A particle in a wavy disc with the harmonics 1, 2 and 4

A hard wall follows (ρ cos t, ρ sin t), with ρ = 1 + 0.15 cos t − 0.1 cos 2t + 0.05 cos 4t. Bound the lowest eigenvalue λ of the continuum −∇² inside.

Bounds, including those on the sums u and v, are rounded outwards (lower ones down, upper ones up). Percentages come from the printed bounds.

The area is 1.0175π, so Faber–Krahn gives λ ≥ 5.683. In polar coordinates, these two sums solve −∇²ψ = k²ψ exactly, for k = 2.4 and 2.44:

u = J₀(2.4r) + 0.38 J₁(2.4r) cos θ − 0.25 J₂(2.4r) cos 2θ − 0.01 J₃(2.4r) cos 3θ + 0.9 J₄(2.4r) cos 4θ − 0.74 J₅(2.4r) cos 5θ + 3.7 J₆(2.4r) cos 6θ
v = J₀(2.44r) + 0.4 J₁(2.44r) cos θ − 0.25 J₂(2.44r) cos 2θ − 0.04 J₃(2.44r) cos 3θ + 0.84 J₄(2.44r) cos 4θ − 0.65 J₅(2.44r) cos 5θ + 3.2 J₆(2.44r) cos 6θ

Along the part of the wall that symmetry doesn't repeat, with each term rounded to four decimals and left out if that gives zero:

t | r | u on the wall | v on the wall
0° | 1.100 | −0.1154 + 0.1746 − 0.1159 − 0.0024 + 0.0795 − 0.0184 + 0.0211 = 0.0231 | −0.1353 + 0.1786 − 0.1170 − 0.0100 + 0.0783 − 0.0173 + 0.0200 = −0.0027
15° | 1.083 | −0.0968 + 0.1728 − 0.0994 − 0.0017 + 0.0378 − 0.0044 = 0.0083 | −0.1169 + 0.1772 − 0.1004 − 0.0069 + 0.0372 − 0.0042 = −0.0140
30° | 1.055 | −0.0640 + 0.1610 − 0.0563 − 0.0346 + 0.0132 − 0.0168 = 0.0025 | −0.0845 + 0.1656 − 0.0570 − 0.0341 + 0.0125 − 0.0159 = −0.0134
45° | 1.056 | −0.0654 + 0.1312 + 0.0016 − 0.0695 + 0.0108 = 0.0087 | −0.0858 + 0.1350 + 0.0065 − 0.0685 + 0.0103 = −0.0025
60° | 1.100 | −0.1154 + 0.0873 + 0.0579 + 0.0024 − 0.0397 − 0.0092 + 0.0211 = 0.0044 | −0.1353 + 0.0893 + 0.0585 + 0.0100 − 0.0391 − 0.0087 + 0.0200 = −0.0053
75° | 1.150 | −0.1688 + 0.0415 + 0.1028 + 0.0019 + 0.0459 − 0.0216 = 0.0017 | −0.1879 + 0.0422 + 0.1035 + 0.0077 + 0.0452 − 0.0204 = −0.0097
90° | 1.150 | −0.1684 + 0.1187 + 0.0917 − 0.0269 = 0.0151 | −0.1875 + 0.1195 + 0.0902 − 0.0255 = −0.0033
105° | 1.073 | −0.0848 − 0.0470 + 0.0987 − 0.0016 + 0.0366 + 0.0159 = 0.0178 | −0.1050 − 0.0482 + 0.0998 − 0.0067 + 0.0361 + 0.0150 = −0.0090
120° | 0.950 | 0.0664 − 0.1032 + 0.0513 − 0.0018 − 0.0243 + 0.0048 + 0.0093 = 0.0025 | 0.0459 − 0.1073 + 0.0521 − 0.0073 − 0.0240 + 0.0045 + 0.0089 = −0.0272
135° | 0.844 | 0.2092 − 0.1545 − 0.0009 − 0.0320 − 0.0039 = 0.0179 | 0.1899 − 0.1618 − 0.0039 − 0.0317 − 0.0037 = −0.0112
150° | 0.795 | 0.2770 − 0.1912 − 0.0415 − 0.0129 − 0.0036 − 0.0034 = 0.0244 | 0.2586 − 0.2009 − 0.0424 − 0.0128 − 0.0034 − 0.0032 = −0.0041
165° | 0.794 | 0.2792 − 0.2133 − 0.0717 + 0.0008 + 0.0128 + 0.0011 = 0.0089 | 0.2608 − 0.2241 − 0.0732 + 0.0034 + 0.0127 + 0.0010 = −0.0194
180° | 0.800 | 0.2702 − 0.2206 − 0.0836 + 0.0012 + 0.0264 + 0.0043 + 0.0035 = 0.0014 | 0.2516 − 0.2317 − 0.0855 + 0.0049 + 0.0262 + 0.0041 + 0.0033 = −0.0271

A fine grid with a bound on the second derivative proves u ≥ 0.0012 and v ≤ −0.0013 on the whole wall. As v(0) = 1, a nodal domain of v lies inside, so λ ≤ 2.44² = 5.9536. If u were negative somewhere inside, that nodal domain would have the level 2.4², and so by Faber–Krahn an area of at least 1.004π. For r ≤ 0.15, |Jₘ(x)| ≤ (x/2)ᵐ/m! gives u ≥ J₀(0.36) − 0.073 > 0. The remaining area 0.995π is too small. So u is positive, and by Barta λ ≥ 2.4² = 5.76. Linear programs for the coefficients, which must leave a margin for the gaps in the grid, give:

highest order | lower | upper | gap/upper | time
0 | 4.30 | 9.26 | 54% | 0.3 s
1 | 4.37 | 6.64 | 34% | 0.5 s
2 | 5.34 | 6.34 | 16% | 0.4 s
4 | 5.71 | 6.00 | 4.8% | 0.6 s
7 | 5.824 | 5.882 | 0.99% | 0.9 s
11 | 5.843 | 5.862 | 0.32% | 1.3 s
17 | 5.8509 | 5.8542 | 0.056% | 1.9 s

The best lower bound, 5.8509, beats Faber–Krahn by 3.0%.